Ground state of 13 particles with the inverse-cube repulsion 1/r³ on a sphere under gravity

13 identical classical particles lie on the sphere ρ² + z² = 1, each with the energy U = (1 + z) (ρ is the distance from the z axis). Each of the 78 pairs adds v = 1/r³, with r the straight-line distance. Enclose the lowest energy E₀ over all configurations.

Bounds are rounded outwards (lower ones down, upper ones up). Gaps come from the printed bounds.

The tangent in r² at r = 1.47 gives v ≥ 0.78702 − 0.21853r² (rounded outwards). All points lie in a ball of squared radius 1, so Σ_pairs r² ≤ 169, while U ≥ 0, and E₀ ≥ 24.4.

The best of 600 numerical descents (point group Cs), with its particles grouped by place on the meridian, and with distances and energies from the unrounded positions:
particles | ρ | z | azimuths φ (°) | nearest r | ΣU | Σv within
1 | 0.363 | 0.932 | 180 | 0.916 | 1.932 | 0
3 | 0.71 to 0.82 | 0.57 to 0.71 | 0 100 260 | 0.92 to 1.07 | 4.843 | 1.449
3 | 0.99 to 1 | −0.01 to 0.15 | 54 180 306 | 0.93 to 1 | 3.125 | 0.591
3 | 0.94 to 0.96 | −0.34 to −0.3 | 0 122 238 | 0.941 | 2.072 | 0.673
3 | 0.53 to 0.62 | −0.85 to −0.78 | 65 180 295 | 0.95 to 0.96 | 0.522 | 3.278
Pairs between rows add 3.359 (1 with 2), 1.520 (1 with 3), 0.788 (1 with 4), 0.468 (1 with 5), 5.551 (2 with 3), 4.348 (2 with 4), 1.845 (2 with 5), 5.941 (3 with 4), 4.607 (3 with 5), 7.210 (4 with 5). The total, verified and rounded up, gives E₀ ≤ 54.13.

Let K(x, x′) = Σ_m K_m(s, s′) cos m(φ − φ′), s being the place on the meridian. If each K_m is a positive semidefinite form in a few functions of s, then Σ_ij K, with i = j included, is a sum of squares. Subtracting it and sharing the one-body terms among the pairs gives E₀ ≥ 78 min [v − 2K(x, x′) + W(x) + W(x′)] with W = [U − K(x, x)]/12. With functions adapted to the trial configuration above, a semidefinite program picks K at sampled positions, and the minimum is then bounded rigorously on small cells that cover all positions. Its dual, the relaxed optimum, is a pair distribution that no configuration need have. The table gives its (uncertified) particle count and mean z in zones cut midway between the rows above. Gaps are relative to 13a|v′(a)| = 46.8, with a = 0.941 the median nearest distance.
functions for m = 0, 1, … | relaxed optimum | lower bound | gap | seconds
4 2 | 0.06 at 0.95, 0.07 at 0.57, 5.11 at 0.01, 7.63 at −0.26, 0.13 at −0.79 | 36.3 | 38% | 4.8
5 3 2 1 | 0.14 at 0.93, 3.21 at 0.67, 3.89 at 0.16, 0.6 at −0.31, 5.16 at −0.69 | 50.66 | 7.4% | 5.5
7 5 4 3 1 | 0.94 at 0.95, 3.11 at 0.56, 2.4 at 0.17, 3.71 at −0.36, 2.84 at −0.8 | 53.15 | 2.1% | 6.1
9 7 6 5 4 3 2 1 | 0.93 at 0.91, 2.92 at 0.6, 3.36 at 0.1, 2.72 at −0.37, 3.07 at −0.78 | 53.47 | 1.4% | 6.6
12 10 9 8 7 6 5 4 3 2 1 | 0.95 at 0.92, 2.89 at 0.6, 3.22 at 0.11, 2.98 at −0.36, 2.96 at −0.79 | 53.54 | 1.3% | 8.4

Of the best kernel's gap of 0.59 (with shares from unrounded values), 52% is the trial's Σ_ij K, led by m = 2 (14%), m = 4 (13%), m = 1 (11%) and m = 5 (4%). Passing from sampled positions to whole cells loses 4%, and the rest is pairs above the minimum.

The number n of particles with z > cos(3π/8) ≈ 0.383 is 4 in the trial and 3.72 in the best kernel's relaxed optimum. Adding up the table's zones by their means would give 3.84, but the cut runs through a zone. Once n is fixed, pairs with two, one or no particles there can have separate minima. For n = 4 a new kernel gives 6 × 0.68667 + 36 × 0.68654 + 36 × 0.68645 ≥ 53.54. One more kernel is made for n = 0 to 3 together and one for n = 5 to 13 together (23 s in all), and each n takes the best bound from any kernel, the earlier ones included:
n | E, at least
0 to 1 | 53.55
2 to 5 | 53.54
6 | 53.56
7 | 53.57
8 | 53.59
9 | 53.60
10 | 53.61
11 | 53.62
12 | 53.64
13 | 53.65
No value of n is ruled out. In all, 53.54 ≤ E₀ ≤ 54.13, a gap of 1.3% against the tangent's 64%.